How low can the lattice energy of rigid-ion YGaS₃ be, over all crystal structures?

Ions are modelled as classical hard spheres with central point charges: Y³⁺ of radius 0.9 Å, Ga³⁺ of radius 0.6 Å and S²⁻ of radius 1.85 Å. Two ions that don't overlap have the energy Z_i Z_j/r, with r in Å, so the unit is e²/(4πε₀ Å), about 14.4 eV. The radii only define a model, which needn't reproduce a real compound. Bound E₀, the infimum of the Ewald energy per formula unit over all periodic arrangements with the composition YGaS₃, at any density and with any cell.

Bounds are rounded outwards (lower ones down, upper ones up), and the separate crystals' energies up. Gaps come from the printed bounds, as does the final percentage saved, which is rounded up.

Onsager spreads each charge over its ion's surface. By Newton's theorem no pair energy changes, and the total with the self-energies Z²/(2R) is a nonnegative field energy. So E₀ ≥ −(9/0.9 + 9/0.6 + 12/1.85)/2 ≈ −(10 + 15 + 6.4865)/2 ≥ −15.75. Shells of like sign may overlap, since that only lowers their repulsion. So the cations' shells can grow by δ if the anions' shrink by δ. The best δ solves 9/(0.9 + δ)² + 9/(0.6 + δ)² = 12/(1.85 − δ)², and δ = 0.69 gives E₀ ≥ −(9/1.59 + 9/1.29 + 12/1.16)/2 ≈ −(5.6604 + 6.9767 + 10.3448)/2 ≥ −11.50.

The contact distances are Y–Y 1.8, Y–Ga 1.5, Y–S 2.75, Ga–Ga 1.2, Ga–S 2.45, S–S 3.7, and the radius ratios are 0.49 and 0.32. Each structure type (or its antitype) below has its free parameters tuned within a range and is shrunk until ions touch. Only the nearest shells are listed.
type | S around Y | S around Ga | touching, to 0.5% | volume (Å³) | E, at most
ilmenite (c/a = 2.85) | 6 at 2.75, 3 at 4.49 | 3 at 2.45, 3 at 2.92 | Y–S, Ga–S, S–S | 121 | −9.253
tilted perovskite (c/a = 2.42) | 6 at 2.75, 6 at 4.96 | 3 at 2.45, 6 at 3.71 | Y–S, Ga–S, S–S | 127 | −9.124
cubic perovskite | 12 at 3.70, 24 at 6.41 | 6 at 2.62, 24 at 5.85 | S–S | 143 | −8.514
BaNiO₃ (c/a = 0.82) | 12 at 3.71–3.72, 18 at 6.43–6.44 | 6 at 2.62, 6 at 5.02 | S–S | 145 | −8.238
The first is R-3 (hexagonal axes) with a = 6.642 and c/a = 2.851, Y at (0, 0, 0.342), Ga at (0, 0, 0.146), S at (0.334, 0.024, 0.251). Separate crystals, (1/2) Y₂S₃ (corundum type, −9.047 each) + (1/2) Ga₂S₃ (corundum type, −9.589 each), give −9.318, which is lower.
The ilmenite type lies 2.247 above the better smearing bound. No shells overlap in it, so all of that is field energy.

More generally, replace each pair energy by a smooth h_ij(r) that is no larger beyond contact. If the matrix of Fourier transforms ĥ_ij(k) is positive semidefinite, the sum of h over all pairs and self-pairs is a sum of squares over k, so E₀ ≥ −[h_YY(0) + h_GaGa(0) + 3h_SS(0)]/2. A semidefinite program takes h_ij as a Gaussian-smoothed pair energy plus a polynomial in r² times a Gaussian, and interval arithmetic verifies it. Its dual is the relaxed optimum, a set of neighbour shells (uncertified, and counted only above 0.02 neighbours) that no crystal need have. Gaps are relative to the best lattice energy found.
method | S touching Y | S touching Ga | h_YY(0), h_GaGa(0), h_SS(0) | lower bound | gap | seconds (per Gaussian width)
ionic radii | – | – | 10.000, 15.000, 2.162 | −15.75 | 69% | –
shifted radii | – | – | 5.660, 6.977, 3.448 | −11.50 | 23% | –
degree 3 | 6.13 | 7.13 | 4.445, 5.224, 3.468 | −10.037 | 7.7% | 1.7
degree 7 | 5.74 | 6.17 | 4.317, 5.051, 3.384 | −9.760 | 4.7% | 2.3
degree 15 | 5.72 | 6.04 | 4.3268, 5.0634, 3.3594 | −9.735 | 4.5% | 3.4
degree 23 | 5.72 | 6.04 | 4.327, 5.063, 3.359 | −9.734 | 4.5% | 6.2
So −9.734 ≤ E₀ ≤ −9.318.

nearest shells | relaxed optimum | ilmenite type
Y around Y | 10.4 at 4.56, 0.72 at 5.54 | 3 at 3.85, 1 at 5.98
Ga around Y | 2.11 at 4.27, 11 at 7.08 | 1 at 3.71, 3 at 4.63
S around Y | 5.72 at 2.75, 11.6 at 4.90 | 6 at 2.75, 3 at 4.49
Ga around Ga | 9.91 at 3.99, 2.73 at 4.84 | 3 at 3.91, 1 at 5.53
S around Ga | 6.04 at 2.45, 15.5 at 4.59 | 3 at 2.45, 3 at 2.92
S around S | 12.5 at 3.70, 10.2 at 5.56 | 5 at 3.70–3.72, 2 at 3.78
Without the hard cores between like charges, the bound falls to −10.266, and the optimum has S–S pairs at 3.05.

So forming YGaS₃ from the separate crystals above can save at most 4.5% of their lattice energy.